Stability against breakup of charges (−3, −3, +3, +4) of masses (5, 5, 2, 1) in a plane

Four point charges move in a continuous plane, with H = Σ pᵢ²/2mᵢ + Σᵢ<ⱼ qᵢqⱼ/rᵢⱼ and ħ = 1. Particles 1 to 4 have charges −3, −3, +3, +4 and masses 5, 5, 2, 1. E is the bottom of the spectrum, at zero total momentum, with identical particles symmetric in space. Labels such as 13 name groups of particles. Is there a bound state, and by how much?

All bounds are rounded outwards (lower ones down, upper ones up), with T and the required −V rounded up. Percentages come from the printed numbers and, except the first trial function's, are rounded down.

By the HVZ theorem the continuum starts at the lowest breakup into two fragments. A trial energy proves binding only against lower bounds on those. A fragment with no attraction counts as 0, and a pair with attraction −g/r and ν = 1/mᵢ + 1/mⱼ has −2g²/ν. Triples are bounded below by a verified local energy (Barta) or by their pairs. Upper bounds come from Gaussians or from their own breakups. Rounded outwards:
13, 23: g = 9, ν = 0.7, energy [−231.43, −231.42]
14, 24: g = 12, ν = 1.2, energy −240
123: [−267.17, −265.33], at least 14% below its pair 13
124: [−330.73, −328.90], at least 37% below its pair 14
134, 234: [−247.25, −244.62], at least 1.9% below its pair 14

The breakups, up to symmetry, are:
fragments | their charges | energy
13 + 24 | 0, +1 | [−471.43, −471.42]
124 + 3 | −2, +3 | [−330.73, −328.90]
123 + 4 | −3, +4 | [−267.17, −265.33]
134 + 2 | +4, −3 | [−247.25, −244.62]
12 + 34 | −6, +7 | 0
The lowest is 13 + 24.

A first trial function is exp(−Σ aᵢⱼrᵢⱼ²), with a₁₃ = a₂₃ = 120, a₁₄ = a₂₄ = 65 and the rest zero. Its kinetic energy is Σaν ≈ (2 × 120 × 0.7 + 2 × 65 × 1.2) ≈ 324. Each ⟨1/r⟩ is √(2π/Ω), where Ω is the pair's resistance in a network of conductances aᵢⱼ: Ω₁₂ = 0.01081, Ω₁₃ = Ω₂₃ = 0.006869, Ω₁₄ = Ω₂₄ = 0.01040, Ω₃₄ = 0.01186. The potential energy is 9 × 24.11 − 18 × 30.24 − 24 × 24.58 + 12 × 23.02 ≈ −641. The total, about −317, is 33% short of −471.43.

Sums of such Gaussians, symmetrized and with every aᵢⱼ locally optimized as a random search adds terms, under a growing cap on their widths, give in ball arithmetic the upper bounds U. Margins are relative, and rounded down.
Gaussians | U | margin below −471.43 | seconds
1 | −382 | −19.0% | 0.02
3 | −472 | 0.120% | 0.07
8 | −513 | 8.81% | 0.2
20 | −524.97 | 11.3% | 0.8
60 | −527.63 | 11.9% | 2.4
200 | −527.84 | 11.9% | 9.7

U first passes −471.43 with three Gaussians. The system is bound, by at least 56.4. A separate splitting of H into triples gives E ≥ −639.7, so the binding energy is at most 169.

In the last trial state (⟨1/r⟩ is rounded so as to raise the energy, and ⟨r⟩ is uncertified):
pairs | qᵢqⱼ | ⟨1/r⟩ | ⟨r⟩ | ⟨r⟩ of the pair alone
12 | +9 | 22.179 | 0.0654 | –
13, 23 | −9 | 38.801 | 0.0536 | 0.0389
14, 24 | −12 | 33.073 | 0.0603 | 0.0500
34 | +12 | 19.742 | 0.0789 | –
Its potential energy is thus V ≤ −1055.6, and its kinetic energy is found to be T ≤ 334.49/m₁ + 334.49/m₂ + 337.29/m₃ + 225.41/m₄. For other masses the same state, best dilated, gives E ≤ −V²/(4T). That proves binding if it's below each breakup whose fragments don't have opposite charges, since a 1/r tail binds any that do. For example:
change | T | E ≤ | those breakups ≥ | verdict
m₁ × 0.8 | 544.58 | −511.5 | −461.9 (14 + 23) | bound
m₁ × 1.25 | 514.48 | −541.4 | −485.5 (13 + 24) | bound
m₃ × 0.8 | 570.02 | −488.7 | −436.4 (13 + 24) | bound
m₃ × 1.25 | 494.13 | −563.7 | −510.0 (13 + 24) | bound
m₄ × 0.8 | 584.21 | −476.8 | −430.1 (13 + 24) | bound
m₄ × 1.25 | 482.77 | −577.0 | −519.5 (13 + 24) | bound
m₁ and m₂ × 0.8 | 561.30 | −496.2 | −446.4 (13 + 24) | bound
m₁ and m₂ × 1.25 | 501.10 | −555.9 | −493.8 (13 + 24) | bound
At the original masses it's enough that −V ≥ 997.70 > √(4 × 527.86 × 471.43). The repulsions add up to at most 436.6 and can only raise thresholds, so they could all be 13% stronger.